Is there a gap in a four-state chain with the moves 02 ↔ 12 and 10 ↔ 23?

Each site of an infinite chain has the states |0⟩, |1⟩, |2⟩, |3⟩, and H = Σhᵢ, where hᵢ acts on 2 consecutive sites as P₁ + 2P₂ + P₃, with orthogonal projectors on
P₁: 2|02⟩ + 3|12⟩
P₂: 2|10⟩ − 3|23⟩
P₃: |31⟩
Bound Δ, the infimum of the positive spectrum over all finite defects and domain walls between zero-energy states.

All bounds are rounded outwards (lower ones down, upper ones up). The percentage width comes from the printed bounds.

The moves conserve the count N(2) − N(3). Up to period 3, the repeating patterns on which no term acts are 0, 1, 2, 3, 03, 003, 013, 032, 033 and 132.

Upper bounds. H maps a finite defect in such patterns only to other shapes and positions of it, and any positive level among these is at least Δ. A search of thousands of defects for low levels gave these examples:
- …333 0 222… and …333 1 222… form a closed class, which stays in place. On it 13H = [[4,6], [6,22]]. Here the lowest level is (13 − 3√13)/13 ≤ 0.1680.
- …222 30 222…, …222 31 222…, …222 100 222… and …222 101 222… form a closed class, which stays in place. On it 13H = [[22,6,−12,0], [6,40,0,−12], [−12,0,12,6], [0,−12,6,17]]. Here the lowest level is at most 0.06310, a root of 169x⁴ − 1183x³ + 2522x² − 1676x + 96.
- …222 3010 222… belongs to a closed class of 12 shapes, which stays in place. Here the lowest level is at most 0.031987.

On 3 sites, h₁+h₂ splits the strings on which it acts into connected classes:
002 012 (and 4 more with this spectrum): [[4,6], [6,9]]/13, eigenvalues 0, 1
010 023 110 123: [[8,−12,0,0], [−12,22,0,6], [0,0,8,−12], [0,6,−12,27]]/13, characteristic polynomial x(x − 2)(13x² − 39x + 8), eigenvalues 0, (39 − √1105)/26, 2, (39 + √1105)/26
031 (and 4 more with this spectrum): 1
100 230 (and 2 more with this spectrum): [[8,−12], [−12,18]]/13, eigenvalues 0, 2
101 231: [[8,−12], [−12,31]]/13, characteristic polynomial 13x² − 39x + 8, eigenvalues (39 − √1105)/26, (39 + √1105)/26
102 112 232: [[12,6,−12], [6,9,0], [−12,0,18]]/13, characteristic polynomial x(169x² − 507x + 306), eigenvalues 0, (39 − 3√33)/26, (39 + 3√33)/26
302 312: [[4,6], [6,22]]/13, characteristic polynomial 13x² − 26x + 4, eigenvalues (13 − 3√13)/13, (13 + 3√13)/13
310 323: [[21,−12], [−12,18]]/13, characteristic polynomial 13x² − 39x + 18, eigenvalues (39 − 3√65)/26, (39 + 3√65)/26

Lower bounds. Let εₘ be the least nonzero level of m consecutive terms with open ends. Terms more than 1 apart commute, so their products are ≥ 0, and ‖h‖ ≤ 2. Squaring the block and adding its translates, as Knabe did, then gives Δ ≥ (mεₘ − 2)/(m − 1), which no length below makes positive. More flexibly, a semidefinite program makes Σᵢⱼhᵢhⱼ/(m − |i − j|) − γΣhᵢ/m + Y⊗1 − 1⊗Y ≥ 0 on the block, where Y acts on the excited states of m − 1 terms, within each class of strings that they connect. Over all translates Y cancels and only distant products are missing, so H² ≥ γH and Δ ≥ γ.
m | largest matrix | εₘ ≥ | in the class of | unknowns in Y | γ | seconds
2 | 4 | 0.1679 | 302 | 3 | fails (≈ −0.82) | 0.01
3 | 6 | 0.0630 | 1002 | 31 | fails (≈ −0.070) | 0.04
4 | 12 | 0.0391 | 10010 | 218 | 0.0205 | 0.9
5 | 18 | 0.0319 | 100102 | 1314 | 0.031971 | 4

What mattered at m = 5. Each version of that inequality is limited by a worst block state (uncertified), whose products at distance 0, 1, … add up to about the best γ, in units of its energy. With Y = 0 it has 8, 42, 38, 11, 1% of its energy on successive terms (averaged over degenerate states), whereas Y forces equal shares.
version | % of its energy in the leading parts of h | products by distance | γ
Y = 0 | P₁: 39, P₂: 36, P₃: 25 | 1.358, −1.607, 0.009, 0.001, ≈0 | none
no products beyond distance 1 | P₁: 37, P₂: 33, P₃: 30 | 1.331, −1.569 | none
full | P₁: 45, P₃: 31, P₂: 24 | 1.2384, −1.2924, 0.0791, 0.0060, 0.0009 | 0.031971

So 0.031971 ≤ Δ ≤ 0.031987, a width of 0.050% of the upper bound.